Which orbitals give the best lower bound from a few operators: 6 electrons in 6 orbitals of ScSH with its Sc–S bond stretched to 5.05 Å

ScSH, with its Sc–S bond stretched from 2.36 to 5.05 Å. It lies in the xy plane. We keep 6 electrons in 6 atom-centred combinations of RHF/def2-SVP orbitals, and freeze the other 32. They are 1 = sd(Sc→S), 2 = p(S→Sc), 3 = pz(S), 4 = sd(Sc), 5 = dxy(Sc), 6 = dyz(Sc).

Let a_p and b_p remove an up and a down electron from orbital p, and E_pq = a_p†a_q + b_p†b_q. Then H = Σ h_pq E_pq + ½ Σ (pq|rs) (E_pq E_rs − δ_qr E_ps) is defined by these rounded integrals, with h_pq = h_qp and (pq|rs) = (qp|rs) = (rs|pq). Any others are set to zero. That can drop small repulsion integrals, apart from their mean field, which we add to h. With that and the rounding, this H is only a model of the active space. Energies are in millihartree.
h11 = −1153, h22 = −1592, h33 = −1590, h44 = −1114, h55 = −1215, h66 = −1215, h12 = 1, h14 = 81, h24 = −11, h36 = 1
(11|11) = 375, (11|22) = 119, (11|33) = 109, (11|44) = 331, (11|55) = 421, (11|66) = 421, (22|22) = 444, (22|33) = 402, (22|44) = 107, (22|55) = 114, (22|66) = 114, (33|33) = 462, (33|44) = 100, (33|55) = 104, (33|66) = 104, (44|44) = 338, (44|55) = 395, (44|66) = 395, (55|55) = 553, (55|66) = 511, (66|66) = 553
(12|12) = 2, (14|14) = 46, (15|15) = 16, (16|16) = 16, (23|23) = 25, (45|45) = 10, (46|46) = 10, (56|56) = 21
(11|12) = −6, (11|14) = −80, (22|14) = −3, (22|24) = 4, (33|14) = −2, (33|24) = 4, (44|12) = −6, (44|14) = −67, (44|24) = −2, (55|12) = −9, (55|14) = −109, (66|12) = −9, (66|14) = −109
(12|14) = 3

E₀ is the lowest energy of this finite-basis H for 6 electrons with total spin 0. ⟨H⟩ is linear in the moments γ_pq = ⟨E_pq⟩ and Γ(pq|rs) = ⟨E_pq E_rs⟩ − δ_qr γ_ps, the spin-free one- and two-electron reduced density matrices (RDMs). As H is real, we can take the state to be real, with γ_pq = γ_qp and Γ(pq|rs) = Γ(rs|pq) = Γ(qp|sr). Minimizing ⟨H⟩ over all values of the moments that meet a chosen set of necessary conditions is a semidefinite program, and gives a lower bound (the variational 2-RDM method, or bootstrap).

Our operators are the excitations E_pq, the triplet excitations M_pq = √6 b_p†a_q, the singlet pairs S_pq = b_q a_p + b_p a_q, the triplet pairs T_pq = √6 a_q a_p, the hole pairs S† and T†, and c_p = √2 a_p and c†. The square roots only clear fractions. Averaging a state over all directions of its spin leaves γ and Γ unchanged, so we always do so, for trial states too. Then γ and Γ determine the averages of our operators' products. Normal ordering gives
⟨E_pq†E_rs⟩ = δ_pr γ_qs + Γ(qp|rs)
⟨M_pq†M_rs⟩ = 3δ_pr γ_qs − Γ(qp|rs) − 2Γ(qs|rp)
⟨S_pq†S_rs⟩ = Γ(pr|qs) + Γ(ps|qr)
⟨T_pq†T_rs⟩ = Γ(pr|qs) − Γ(ps|qr)
For holes, add 2δ_pq w_rs + 2δ_rs w_pq − δ_ps w_rq − δ_rq w_ps to each Γ(pq|rs), where w = δ − γ.

The N-representability conditions that we impose are:
- Sum rules, two for the number of electrons and one for the total spin: Σ γ_pp = 6, Σ_r Γ(pq|rr) = 5γ_pq and Σ_r Γ(pr|rq) = −γ_pq.
- Box bounds: 0 ≤ γ_pp ≤ 2, 0 ≤ Γ(pp|qq) ≤ 4, and any other γ is within ±1 and Γ within ±2.
- ⟨A†A⟩ ≥ 0 for each single operator A above.
- The square O†O has ⟨O†O⟩ ≥ 0 for every real combination O of the operators in a chosen basis, so that their moment matrix ⟨A†B⟩ is positive semidefinite. It has a block for each type of operator, and the constant 1 counts as type E. Complete blocks give the P (S, T), Q (S†, T†) and G (E, M) conditions.

This H is small enough to diagonalize, so we do that first. To make a trial state, we take the main kets of the exact lowest state, and optimize and round their amplitudes. This trial state, which we don't normalize, gives an upper bound. In its kets, pq creates the singlet pair a_p†b_q† + a_q†b_p†, and pp creates a_p†b_p†.
ψ = 50|25 33 44⟩ + 48|14 25 33⟩ + 39|11 25 33⟩ − 8|22 33 45⟩ − 5|15 22 33⟩ − 3|25 33 66⟩ + 2|15 24 33⟩
Its energy is U ≈ −5074.894. The orbitals hold 0.88, 1.01, 2.00, 1.11, 1.00 and 0.00 electrons. By the gap we mean U minus the lower bound, and by a gain or loss a rise or fall of the lower bound. We also solve with complete blocks beforehand, and use that bound and E₀ to judge our progress and decide when to stop.

We start with these operators in the basis:
Complete blocks: T
The bound is then −6478.

A complete block is the same condition in any orbitals, but a few operators are not, and nor are the box bounds. We add up to 27 operators in these orbitals, and then start again in localized orbitals that span the same space. To set that budget, we made a first run in each set of orbitals, not shown here. Each could go past 12 operators while its gap was still large, but had to stop once it had 24 or more. They added 27 and 29 respectively, and the second was cut off with its gap still large. We took the smallest number, but at least 12. At each step we look for single operators or small groups that would rule out the current minimizer, and shortlist them, mainly by cheap estimates that use ψ. We try each candidate by solving again, and keep the one that raises the bound most per operator. Those that we show or work through are picked afterwards: the winner, and a sample that favours large gains and violations. Choices are made before rounding, and ties or very near ties are broken arbitrarily. Gains, losses and computed bounds follow from the rounded gaps, so a very small gain or loss shows as zero. Moments, matrix entries, weights and other diagnostics are each rounded from unrounded values, so they can disagree in the last digits, or show as zero when small. Numbers are computed in floating point unless they are called proved. Proved bounds are rounded outwards, and the windows between them come from the printed numbers. By the minimizer we mean the optimal moments, taken near their analytic centre if they aren't unique.

In tables, O combines the new operators, and perhaps some already in the basis, so that its square has a negative average at the minimizer.

Steps 1 to 7, showing only what we keep:
step | gap | add | O | ⟨O†O⟩ | in ψ | gain
1 | 1403 | S12†, S24† | S24† + 0.9 S12† | −6.9 | 0.01 | 230
2 | 1173 | M31, M34 | M31 − 0.9 M34 | −10 | 0 | 235
3 | 938 | E14, E41, E55 | E14 + E41 − E55 | −11 | 1.0 | 181
4 | 757 | E66 | E66 − 0.9 E41 | −3.2 | 1.1 | 161
5 | 596 | E22 | E22 − E66 + 0.6 E14 + 0.6 E41 | −3.3 | 4.8 | 70
6 | 526 | E12 | E12 − E66 + 0.8 E22 | −5.7 | 1.4 | 64
7 | 462 | E11 | E11 − 0.9 E14 − 0.7 E41 | −6.0 | 0.66 | 67

The dual solution is a certificate: it writes ⟨H⟩ as the bound plus nonnegative terms, such as weighted squares. A term's slack is its value in ψ, so the slacks add up to the gap and show where the bound, or ψ, falls short. In a tight certificate, an operator's square can therefore have a large weight only if the operator nearly annihilates ψ. A certificate's split into squares isn't unique, so squares that we quote in different places can come from different splits.

Step 8. The gap is 395. We try 23 candidates, and show 11.
(a) The minimizer has Γ(12|33) = −2 (0.14 in ψ; coefficient 0 in ⟨H⟩), γ12 = 0.73 (0.07 in ψ; coefficient 2 in ⟨H⟩, counting every term with this moment), Γ(13|32) = −2 (−0.07 in ψ; coefficient 0 in ⟨H⟩), γ11 = 1.07, γ22 = 1.16, Γ(11|33) = 1.33, Γ(13|31) = −0.76, Γ(22|33) = 0.32 and Γ(23|32) = −0.16. For O = M31 − 0.9 M32,
⟨O†O⟩ = [3γ11 − 2Γ(11|33) − Γ(13|31)] + 0.81[3γ22 − 2Γ(22|33) − Γ(23|32)] − 1.8[3γ12 − 2Γ(12|33) − Γ(13|32)] = 1.31 + 2.43 − 14.74 = −11.00, against 0 in ψ.
Adding M32 would constrain Γ(13|32), Γ(23|34), Γ(24|33) and Γ(12|33), whose box-bound terms have slack 11 + 9 + 7 + 5 = 32. It gains 26.
(b) The minimizer has Γ(14|44) = 2 (0.55 in ψ; coefficient −134 in ⟨H⟩), Γ(14|14) = −0.97 (0.46 in ψ; coefficient 46 in ⟨H⟩), γ14 = 0.94, γ44 = 1.25, Γ(14|41) = 0.43 and Γ(44|44) = 0.51. For O = E44 − 0.9 E41 − 0.7 E14,
⟨O†O⟩ = [γ44 + Γ(44|44)] + 0.81[γ11 + Γ(14|41)] + 0.49[γ44 + Γ(14|41)] − 1.8[γ14 + Γ(14|44)] − 1.4Γ(14|44) + 1.26Γ(14|14) = 1.76 + 1.22 + 0.82 − 5.29 − 2.80 − 1.22 = −5.51, against 0.67 in ψ.
Adding E44 would constrain Γ(12|44) and Γ(14|44), whose box-bound terms have slack 8 + 3 = 11. It gains 74.
(c) The minimizer has Γ(23|23) = −2 (0.00 in ψ; coefficient 25 in ⟨H⟩) and γ33 = 1. For O = E23 + E32,
⟨O†O⟩ = [γ33 + Γ(23|32)] + [γ22 + Γ(23|32)] + 2Γ(23|23) = 0.84 + 1.00 − 4.00 = −2.16, against 1.0 in ψ.
Adding E23 and E32 would constrain Γ(23|23), whose box-bound term has slack 50. They gain 27, though neither helps alone.
Gains from other candidates: E21 → 8; E33 → 42; S11, S55 and S66 → 104; S55 and S66 → 42; S11†, S55† and S66† → 93; S14† → 5; S22† → 26; S44† → 12.
We keep E44, which counts the electrons in sd(Sc). The sum E11 + E44 counts the electrons in sd(Sc→S) and sd(Sc) together, and that number fluctuates much less than its parts: its variance is 0.014 in ψ, against 0.46 for E44 alone. The new certificate has E44 in the square of E22 − 0.65 E55 − 0.65 E66 − 0.54 E44 − 0.51 E11 + 0.09 E41 + 0.08 E14 + …, with weight 123, and its cross terms with E44 supply −23 of the coefficient −134 of Γ(14|44) in ⟨H⟩.

Step 9. The gap is 321. We try 22 candidates, and show 8.
Terms with most slack, taking at most one from each block: 25(2 + Γ(23|23)) has 50; the square of E22 − 0.52 E44 − 0.45 E11 − 0.42 E55 + … with weight 99 has 48; 21(2 + Γ(56|56)) has 42.
(a) The minimizer has Γ(12|22) = 1.56 (0.07 in ψ; coefficient 0 in ⟨H⟩), γ12 = 0.42, γ22 = 1.64, Γ(12|21) = −0.77 and Γ(22|22) = 1.28. For O = E12 − E22 + 0.9,
⟨O†O⟩ = [γ22 + Γ(12|21)] + [γ22 + Γ(22|22)] + 0.81 − 2Γ(12|22) + 1.8γ12 − 1.8γ22 = 0.87 + 2.92 + 0.81 − 3.12 + 0.76 − 2.95 = −0.71, against 0.61 in ψ.
Adding the constant gains 59.
(b) The minimizer has Γ(15|15) = −2 (0.00 in ψ; coefficient 16 in ⟨H⟩), Γ(56|56) = −2 (0.00 in ψ; coefficient 21 in ⟨H⟩), Γ(16|16) = −2 (−0.03 in ψ; coefficient 16 in ⟨H⟩), Γ(11|11) = 0.04, Γ(55|55) = 0 and Γ(66|66) = 0. For O = S11 + S55 + S66,
⟨O†O⟩ = 2Γ(11|11) + 2Γ(55|55) + 2Γ(66|66) + 4Γ(15|15) + 4Γ(16|16) + 4Γ(56|56) = 0.08 + 0.00 + 0.00 − 8.00 − 8.00 − 8.00 = −23.92, against 0.6 in ψ.
Adding S11, S55 and S66 would constrain Γ(56|56), Γ(15|15) and Γ(16|16), whose box-bound terms have slack 42 + 32 + 32 = 106. They gain 105.
Gains from other candidates: E24 → 34; E33 → 59; E36 → 0; E42 → 57; M32 → 24; S22† → 39.
We keep the constant.

Step 10. The gap is 261.9. We try 18 candidates, and show 10.
Slack in each block or other part of the certificate, leaving out any that rounds to zero: box bounds 239, single operators 3, E 8, T 12.
(a) The minimizer has Γ(24|44) = 2 (0.05 in ψ; coefficient −4 in ⟨H⟩), Γ(22|24) = −2 (0.07 in ψ; coefficient 8 in ⟨H⟩), γ22 = 1.85, γ24 = 0.41, γ44 = 1.14, Γ(22|22) = 1.70, Γ(22|44) = 2.07, Γ(24|42) = −0.92 and Γ(44|44) = 0.40. For O = E42 − 0.9 E44 + 0.6 E22,
⟨O†O⟩ = [γ22 + Γ(24|42)] + 0.81[γ44 + Γ(44|44)] + 0.36[γ22 + Γ(22|22)] − 1.8[γ24 + Γ(24|44)] + 1.2Γ(22|24) − 1.08Γ(22|44) = 0.93 + 1.25 + 1.28 − 4.34 − 2.40 − 2.24 = −5.52, against 0.83 in ψ.
Adding E42 would constrain Γ(22|24) and Γ(24|44), whose box-bound terms have slack 17 + 8 = 25. It gains 45.7.
(b) The minimizer has Γ(24|55) = 1.98 (0.07 in ψ; coefficient 0 in ⟨H⟩), γ55 = 0.13 and Γ(55|55) = 0. For O = E24 − E55,
⟨O†O⟩ = [γ44 + Γ(24|42)] + [γ55 + Γ(55|55)] − 2Γ(24|55) = 0.22 + 0.13 − 3.96 = −3.61, against 1.4 in ψ.
Adding E24 would constrain Γ(22|24) and Γ(24|44), whose box-bound terms have slack 17 + 8 = 25. It gains 36.7.
Gains from other candidates: E21 → 7.6; E63 → 0.0; M32 → 8.6; S11, S55 and S66 → 104.4; S55 and S66 → 41.9; S14† → 0.5; S22† → 19.9; S44† → 6.7.
We keep E42, which moves an electron from p(S→Sc) to sd(Sc). The operator E42 + 0.9 E12 puts an electron into the combination of orbitals φ4 + 0.9φ1 (where φ_p is orbital p), which already holds 1.98 electrons. So its square averages to only 0.026 in ψ, against 0.42 for E42 alone. The new certificate has E42 in the square of E44 − 0.97 E42 − 0.77 E12 − 0.04 E41 − 1.58 + …, with weight 6.2, and its cross terms with E42 supply 0.42 of the coefficient 2 of γ12 in ⟨H⟩.

Steps 11 to 14, showing only what we keep:
step | gap | add | O | ⟨O†O⟩ | in ψ | gain
11 | 216.2 | S11, S44, S55, S66 | S55 + S66 + 0.8 S11 + 0.8 S44 | −34 | 2.2 | 145.0
12 | 71.2 | S22†, S33† | S22† + S33† | −8.0 | 0 | 51.6
13 | 19.62 | E21 | E21 + 0.9 E12 − 0.6 E22 | −3.6 | 1.1 | 7.52
14 | 12.10 | E24 | E24 − 0.9 E21 − 0.7 E12 | −0.76 | 0.31 | 1.51

Step 15. The gap is 10.59. We try 22 candidates, and show 7.
Slack by part: single operators 1.7, E 2.2, S 5.7, T 1.0.
Terms with most slack: the square of S55 + 0.99 S66 + 0.69 S11 + 0.43 S44 with weight 5.8 has 5.7; the square of S15 with weight 3.2 has 1.3.
Gains from some candidates: E36 → 0.46; M64 → 0.00; S16 and S46 → 0.73; S22 → 0.00; S11† → 0.32; S44† → 0.33; T35† and T56† → 0.87.
A larger group can help where its members can't. So when progress is slow, we may also add many of a block's operators at once, and repeatedly drop those that the certificate needs least. Of the groups along the way that are small enough for one step (never over 14) and keep over 15% of the gain that the pruning starts with, we take the one that gains most per operator. Blocks that are hardly violated or lack fewer than four operators are left out. A dash means that the operators added gain too little to be worth pruning, or that pruning left no such group.
block | lowest eigenvalue if complete | missing operators | gain from all | group left by pruning | its gain | per operator
E | −1.4 | 25 | 3.22 | – | – | –
M | −2.3 | 34 | 5.55 | M11, M41, M44 | 1.03 | 0.34
S | −0.73 | 17 | 5.77 | S14, S15, S16, S45, S46 | 5.26 | 1.05
S† | −0.78 | 17 | 3.11 | S11†, S13†, S14†, S34†, S44† | 1.73 | 0.35
T† | −1.4 | 15 | 1.49 | T12†, T24†, T35†, T56† | 1.18 | 0.30
c† | −0.32 | 6 | 0.56 | – | – | –
We keep S14, S15, S16, S45 and S46.

With 27 operators added, the bound is −5080.22 and the gap is 5.33.

The sum-of-squares certificate for the conditions that we chose, rounded to rational numbers and verified in exact arithmetic, proves E₀ ≥ −5080.22. These are some of its main squares:
weight | operator | slack
143 | E66 + 0.99 E55 + 0.79 E44 − 2.13 + … | 0.7
30 | T15 − 0.91 T45 | 0.2
24 | S14 − 0.7 S11 − 0.48 S44 | 0.2
To see why E55 and the constant go together, note that E55|14 25 33⟩ = |14 25 33⟩. So this ket of ψ is annihilated by E55 − 1. Its square averages to 0 in ψ, against 1.0 for E55 alone.
The operator T15 − 0.9 T45 takes an electron from the combination of orbitals φ1 − 0.9φ4, which holds only 0.003 electrons. So its square averages to only 0.005 in ψ, against 1.3 for T15 alone.
The operator S14 − 0.9 S44 takes an electron from the combination of orbitals φ1 − 0.9φ4, which holds only 0.003 electrons. So its square averages to only 0.002 in ψ, against 1.0 for S14 alone.

With the trial state, we have proved −5080.22 ≤ E₀ ≤ −5074.89, a window of 5.33. Our earlier diagonalization gave E₀ ≈ −5075.03, so the lower bound is off by 5.19 and the upper by 0.14.

Now take localized orbitals. In terms of the first set of orbitals χ, they are:
1 = σ(Sc–S) ≈ 0.36χ1 + 0.93χ2
2 = pz(S) ≈ χ3
3 = sd(Sc) ≈ χ4
4 = σ*(Sc–S) ≈ 0.93χ1 − 0.36χ2
5 = dxy(Sc) ≈ χ5
6 = dyz(Sc) ≈ χ6
The integrals are rounded afresh, so E₀ may change a little:
h11 = −1534, h22 = −1589, h33 = −1115, h44 = −1211, h55 = −1215, h66 = −1215, h13 = 18, h14 = 148, h26 = −2, h34 = 80
(11|11) = 370, (11|22) = 364, (11|33) = 132, (11|44) = 180, (11|55) = 146, (11|66) = 146, (22|22) = 462, (22|33) = 100, (22|44) = 147, (22|55) = 104, (22|66) = 104, (33|33) = 338, (33|44) = 307, (33|55) = 395, (33|66) = 395, (44|44) = 327, (44|55) = 388, (44|66) = 388, (55|55) = 553, (55|66) = 511, (66|66) = 553
(12|12) = 22, (13|13) = 6, (14|14) = 63, (15|15) = 2, (16|16) = 2, (24|24) = 3, (34|34) = 41, (35|35) = 10, (36|36) = 10, (45|45) = 14, (46|46) = 14, (56|56) = 21
(11|14) = −85, (11|34) = −11, (22|13) = 3, (22|14) = −98, (22|26) = 2, (22|34) = −3, (33|13) = −26, (33|14) = 70, (33|34) = −62, (44|13) = −26, (44|14) = 57, (44|34) = −67, (55|13) = −40, (55|14) = 95, (55|34) = −101, (66|13) = −40, (66|14) = 95, (66|26) = −2, (66|34) = −101
(12|24) = −9, (13|14) = −10, (13|34) = 14, (14|34) = −22, (15|45) = 5, (16|46) = 5

As before, we first diagonalize H, solve with complete blocks, and make a trial state:
ψ = 20|16 22 33⟩ + 19|16 22 34⟩ + 14|16 22 44⟩ − 11|11 22 36⟩ − 9|11 22 46⟩ − 7|22 33 46⟩ + 6|22 36 44⟩ + 3|14 22 36⟩ − |16 22 55⟩
Its energy is U ≈ −5072.024. The orbitals hold 1.08, 2.00, 1.11, 0.81, 0.00 and 1.00 electrons.

With the same starting basis, the bound is −9102.

Steps 1 to 7, showing only what we keep:
step | gap | add | O | ⟨O†O⟩ | in ψ | gain
1 | 4030 | S11†, S14† | S11† − S14† | −11 | 0.1 | 751
2 | 3279 | M21, M24 | M21 + M24 | −12 | 0 | 648
3 | 2631 | M23 | M23 − 0.8 M24 | −7.7 | 0 | 377
4 | 2254 | S13† | S11† + S13† | −8.9 | 0.07 | 335
5 | 1919 | S44† | S44† − 0.9 S14† | −9.3 | 1.7 | 364
6 | 1555 | S33† | S33† + 0.7 S11† + 0.7 S13† | −11 | 0.5 | 173
7 | 1382 | S34† | S34† − 0.7 S11† + 0.6 S33† | −10 | 0.3 | 330

Step 8. The gap is 1052. We try 13 candidates, and show 7.
Slack by part: box bounds 503, single operators 212, S† 12, T 325.
Terms with most slack: 103Γ(22|22) has 206; the square of S22 with weight 51 has 206; the square of T12 + 0.88 T24 + … with weight 30 has 149.
(a) The minimizer has γ14 = −0.81 (0.03 in ψ; coefficient 296 in ⟨H⟩) and γ44 = 1.61 (0.81 in ψ). For A = T12† and B = T24†,
⟨A†A⟩ = 6 − 3γ11 − 3γ22 + Γ(11|22) − Γ(12|21) = 0
⟨A†B⟩ = 3γ14 + Γ(12|24) − Γ(14|22) = −2.89, ⟨B†B⟩ = 6 − 3γ22 − 3γ44 + Γ(22|44) − Γ(24|42) = 0
So O = A + B has ⟨O†O⟩ = −5.8, against 0 in ψ.
Adding T12† and T24† gains 175.
(b) The minimizer has Γ(16|16) = −2 (0.00 in ψ; coefficient 2 in ⟨H⟩), Γ(15|15) = −2 (0.00 in ψ; coefficient 2 in ⟨H⟩), Γ(56|56) = −2 (0.00 in ψ; coefficient 21 in ⟨H⟩), γ11 = 1.57, γ55 = 0.37, γ66 = 0.57, Γ(11|11) = 1.22, Γ(55|55) = 0 and Γ(66|66) = 0. For O = S11† + 0.9 S66† + 0.8 S55†,
⟨O†O⟩ = [4 − 4γ11 + 2Γ(11|11)] + 0.81[4 − 4γ66 + 2Γ(66|66)] + 0.64[4 − 4γ55 + 2Γ(55|55)] + 3.6Γ(16|16) + 3.2Γ(15|15) + 2.88Γ(56|56) = 0.16 + 1.39 + 1.61 − 7.20 − 6.40 − 5.76 = −16.20, against 2.8 in ψ.
Adding S55† and S66† would constrain Γ(56|56), Γ(46|46), Γ(45|45), Γ(16|46) and 5 more, whose box-bound terms have slack 42 + 28 + 28 + 20 + 68 = 186. They gain 161, and separately they gain 61 and 61.
(c) The minimizer has Γ(46|46) = −2 (0.00 in ψ; coefficient 14 in ⟨H⟩), Γ(36|36) = −2 (0.00 in ψ; coefficient 10 in ⟨H⟩), γ44 = 1.61 (0.81 in ψ), γ33 = 1.32, Γ(33|33) = 1.32, Γ(34|34) = −0.51 and Γ(44|44) = 1.61. For O = S66† + 0.9 S44† + 0.8 S33†,
⟨O†O⟩ = [4 − 4γ66 + 2Γ(66|66)] + 0.81[4 − 4γ44 + 2Γ(44|44)] + 0.64[4 − 4γ33 + 2Γ(33|33)] + 3.6Γ(46|46) + 3.2Γ(36|36) + 2.88Γ(34|34) = 1.72 + 0.63 + 0.87 − 7.20 − 6.40 − 1.47 = −11.85, against 2.7 in ψ.
Adding S66† would constrain Γ(46|46), Γ(16|46), Γ(36|36) and Γ(16|16), whose box-bound terms have slack 28 + 20 + 20 + 4 = 72. It gains 61.
Gains from other candidates: M12 → 47; S23 and S24 → 30; S22† → 85; S55† → 61.
We keep T12† and T24†. Since T12† puts an electron into the nearly full pz(S), it nearly annihilates ψ, and its square averages to about 0 there. The new certificate has T12† in the square of T12† + 0.26 T24†, with weight 123, and its cross terms with T12† supply 193 of the coefficient 296 of γ14 in ⟨H⟩.

Step 9. The gap is 877. We try 17 candidates, and show 9.
(a) The minimizer has Γ(36|36) = −2 (0.00 in ψ; coefficient 10 in ⟨H⟩), Γ(46|46) = −2 (0.00 in ψ; coefficient 14 in ⟨H⟩), Γ(34|34) = −0.46 (0.37 in ψ; coefficient 41 in ⟨H⟩), γ33 = 1.49, γ44 = 1.58, γ66 = 0.51, Γ(33|33) = 1.49, Γ(44|44) = 1.58 and Γ(66|66) = 0. For O = S66† + 0.8 S33† + 0.8 S44†,
⟨O†O⟩ = [4 − 4γ66 + 2Γ(66|66)] + 0.64[4 − 4γ33 + 2Γ(33|33)] + 0.64[4 − 4γ44 + 2Γ(44|44)] + 3.2Γ(36|36) + 3.2Γ(46|46) + 2.56Γ(34|34) = 1.96 + 0.65 + 0.54 − 6.40 − 6.40 − 1.18 = −10.83, against 2.3 in ψ.
Adding S66† would constrain Γ(46|46), Γ(16|46), Γ(36|36) and Γ(16|16), whose box-bound terms have slack 28 + 20 + 20 + 4 = 72. It gains 61.
(b) The minimizer has Γ(16|16) = −2 (0.00 in ψ; coefficient 2 in ⟨H⟩), Γ(15|15) = −2 (0.00 in ψ; coefficient 2 in ⟨H⟩), Γ(56|56) = −2 (0.00 in ψ; coefficient 21 in ⟨H⟩), γ11 = 1.52, γ55 = 0.39, Γ(11|11) = 1.10 and Γ(55|55) = 0. For O = S11† + 0.9 S66† + 0.8 S55†,
⟨O†O⟩ = [4 − 4γ11 + 2Γ(11|11)] + 0.81[4 − 4γ66 + 2Γ(66|66)] + 0.64[4 − 4γ55 + 2Γ(55|55)] + 3.6Γ(16|16) + 3.2Γ(15|15) + 2.88Γ(56|56) = 0.12 + 1.59 + 1.56 − 7.20 − 6.40 − 5.76 = −16.09, against 2.8 in ψ.
Adding S55† and S66† would constrain Γ(56|56), Γ(46|46), Γ(45|45), Γ(16|46) and 5 more, whose box-bound terms have slack 42 + 28 + 28 + 20 + 68 = 186. They gain 161, and separately they gain 61 and 61.
(c) The minimizer has Γ(14|22) = 1.59 (0.07 in ψ; coefficient −196 in ⟨H⟩), Γ(12|24) = 1.43 (−0.03 in ψ; coefficient −18 in ⟨H⟩), Γ(11|22) = 0.06 (2.15 in ψ), Γ(12|21) = −0.03, Γ(22|44) = 0.18 and Γ(24|42) = −0.09. For O = S12 − S24,
⟨O†O⟩ = [Γ(11|22) + Γ(12|21)] + [Γ(22|44) + Γ(24|42)] − 2[Γ(12|24) + Γ(14|22)] = 0.03 + 0.09 − 6.04 = −5.92, against 1.8 in ψ.
Adding S12 and S24 gains 178.
Gains from other candidates: E12, E21 and E42 → 108; M12 → 45; S23 and S24 → 24; S22† → 85; S55† → 61; T23† → 8.
We keep S12 and S24.

Step 10. The gap is 699. We try 20 candidates, and show 9.
Terms with most slack: the square of S12 − 0.88 S24 with weight 57 has 93; the square of T13 + 0.85 T14 + 0.23 T34 with weight 16 has 82; 35Γ(22|22) has 70.
(a) The minimizer has γ14 = −0.90 (0.03 in ψ; coefficient 296 in ⟨H⟩) and γ11 = 1.82 (1.08 in ψ). For A = T12†, B = T24† and C = T36†,
⟨A†A⟩ = 6 − 3γ11 − 3γ22 + Γ(11|22) − Γ(12|21) = 0.02
⟨A†B⟩ = 3γ14 + Γ(12|24) − Γ(14|22) = −0.06, ⟨B†B⟩ = 6 − 3γ22 − 3γ44 + Γ(22|44) − Γ(24|42) = 0.18
⟨A†C⟩ = Γ(13|26) − Γ(16|23) = −0.58, ⟨B†C⟩ = Γ(23|46) − Γ(26|43) = −0.62, ⟨C†C⟩ = 6 − 3γ33 − 3γ66 + Γ(33|66) − Γ(36|63) = 2.33
So O = A + 0.7B + 0.4C has ⟨O†O⟩ = −0.41, against 0.20 in ψ.
Adding T36† gains 0.
(b) The minimizer has Γ(12|12) = −2 (0.00 in ψ; coefficient 22 in ⟨H⟩), Γ(22|22) = 0 (2.00 in ψ), γ11 = 1.82 (1.08 in ψ), γ22 = 1 and Γ(11|11) = 1.68. For O = S11† + S22†,
⟨O†O⟩ = [4 − 4γ11 + 2Γ(11|11)] + [4 − 4γ22 + 2Γ(22|22)] + 4Γ(12|12) = 0.08 + 0.00 − 8.00 = −7.92, against 0.23 in ψ.
Adding S22† would constrain Γ(12|12), Γ(12|42) and Γ(24|24), whose box-bound terms have slack 44 + 36 + 6 = 86. It gains 86.
(c) The minimizer has Γ(16|46) = −2 (0.00 in ψ; coefficient 10 in ⟨H⟩) and Γ(46|46) = −2 (0.00 in ψ; coefficient 14 in ⟨H⟩). For A = S66†, B = S14† and C = S44†,
⟨A†A⟩ = 4 − 4γ66 + 2Γ(66|66) = 3.05
⟨A†B⟩ = 2Γ(16|46) = −4, ⟨B†B⟩ = 2 − γ11 − γ44 + Γ(11|44) + Γ(14|41) = 0.07
⟨A†C⟩ = 2Γ(46|46) = −4, ⟨B†C⟩ = −2γ14 + 2Γ(14|44) = −0.10, ⟨C†C⟩ = 4 − 4γ44 + 2Γ(44|44) = 0.16
So O = A + 0.9B + 0.9C has ⟨O†O⟩ = −11, against 1.4 in ψ.
Adding S66† would constrain Γ(46|46), Γ(16|46), Γ(36|36) and Γ(16|16), whose box-bound terms have slack 28 + 20 + 20 + 4 = 72. It gains 62.
Gains from other candidates: E12, E21 and E42 → 146; M22 and M26 → 9; S55 and S66 → 42; S55† and S66† → 149; T16† → 1; T23† → 11.
We keep S22†, which puts a singlet pair into pz(S). Since S22† puts an electron into the nearly full pz(S), it nearly annihilates ψ, and its square averages to about 0 there. The new certificate has S22† in the square of S22† + 0.15 S11† − 0.12 S14† + …, with weight 37, and its cross terms with S22† supply all of the coefficient 22 of Γ(12|12) in ⟨H⟩.

Steps 11 and 12, showing only what we keep:
step | gap | add | O | ⟨O†O⟩ | in ψ | gain
11 | 613 | S55†, S66† | S11† + 0.8 S66† + 0.7 S55† | −13 | 2.2 | 149
12 | 464 | E12, E42 | E12 − E42 | −3.2 | 2.2 | 77

Step 13. The gap is 387. We try 23 candidates, and show 6.
The off-diagonal moments that lower the minimizer's energy most, relative to ψ, are γ34 = −0.20 (0.88 in ψ; coefficient 160 in ⟨H⟩), Γ(34|55) = 0.58 (0.00 in ψ; coefficient −202 in ⟨H⟩) and Γ(14|66) = −0.55 (0.03 in ψ; coefficient 190 in ⟨H⟩).
Gains from some candidates: E32 → 10; M22 and M26 → 10; S22, S26 and S66 → 16; S55 and S66 → 13; S26† → 13; T23† → 13.
We again try pruning whole blocks.
block | lowest eigenvalue if complete | missing operators | gain from all | group left by pruning | its gain | per operator
E | −4.1 | 35 | 345 | 1, E11, E14, E22, E34, E41, E44 | 224 | 32
M | −12 | 33 | 139 | M11, M13, M14, M15, M16, M43, M44, M45, M46 | 112 | 12
S | −5.9 | 19 | 92 | S35, S36, S45, S46 | 20 | 5.0
S† | −5.1 | 12 | 142 | S12†, S24† | 86 | 43
T† | −2.9 | 13 | 60 | T13†, T14† | 36 | 18
We keep S12† and S24†.

Step 14, showing only what we keep:
step | gap | add | O | ⟨O†O⟩ | in ψ | gain
14 | 301 | S23† | S23† + S24† | −1.8 | 0 | 34

Step 15. The gap is 266.6. We try 23 candidates, and show 4.
Off the diagonal, the energy is lowered most by γ34 = −0.54 (0.88 in ψ; coefficient 160 in ⟨H⟩), Γ(14|22) = 0.82 (0.07 in ψ; coefficient −196 in ⟨H⟩) and Γ(34|55) = 0.67 (0.00 in ψ; coefficient −202 in ⟨H⟩).
Gains from some candidates: M12, M32 and M42 → 4.5; M22 and M26 → 8.2; S26† → 12.1; T36† and T46† → 0.4.
We again try pruning whole blocks.
block | lowest eigenvalue if complete | missing operators | gain from all | group left by pruning | its gain | per operator
E | −5.2 | 35 | 248.6 | 1, E11, E14, E22, E34, E44 | 125.0 | 20.8
M | −11 | 33 | 29.0 | – | – | –
S | −5.3 | 19 | 25.6 | – | – | –
S† | −4.8 | 9 | 21.4 | – | – | –
T† | −2.3 | 13 | 7.7 | – | – | –
c† | −0.065 | 6 | 0.0 | – | – | –
We keep the constant, E11, E14, E22, E34 and E44.

With 27 operators added, the bound is −5213.6 and the gap is 141.6.

The sum-of-squares certificate for the conditions that we chose, rounded to rational numbers and verified in exact arithmetic, proves E₀ ≥ −5213.6. These are some of its main squares:
weight | operator | slack
107 | S11† − 0.69 S14† + 0.19 S13† + 0.15 S44† + … | 2
53 | S13† + 0.71 S14† − 0.26 S44† − 0.13 S34† + … | 1
34 | T46 − 0.93 T36 + 0.48 T16 + … | 1

With the trial state, we have proved −5213.6 ≤ E₀ ≤ −5072.0, a window of 141.6. Our earlier diagonalization gave E₀ ≈ −5072.2, so the lower bound is off by 141.4 and the upper by 0.2.

Each set of orbitals has its own trial state, and complete blocks would leave them gaps of 1.156 and 1.237. So to compare them, we give how far each gap is above that:
operators added, at most | atom-centred orbitals | localized orbitals
0 | 1402 | 4029
5 | 937 | 2253
11 | 394 | 876
16 | 215.0 | 463
22 | 9.43 | 265.4
27 | 4.17 | 140.4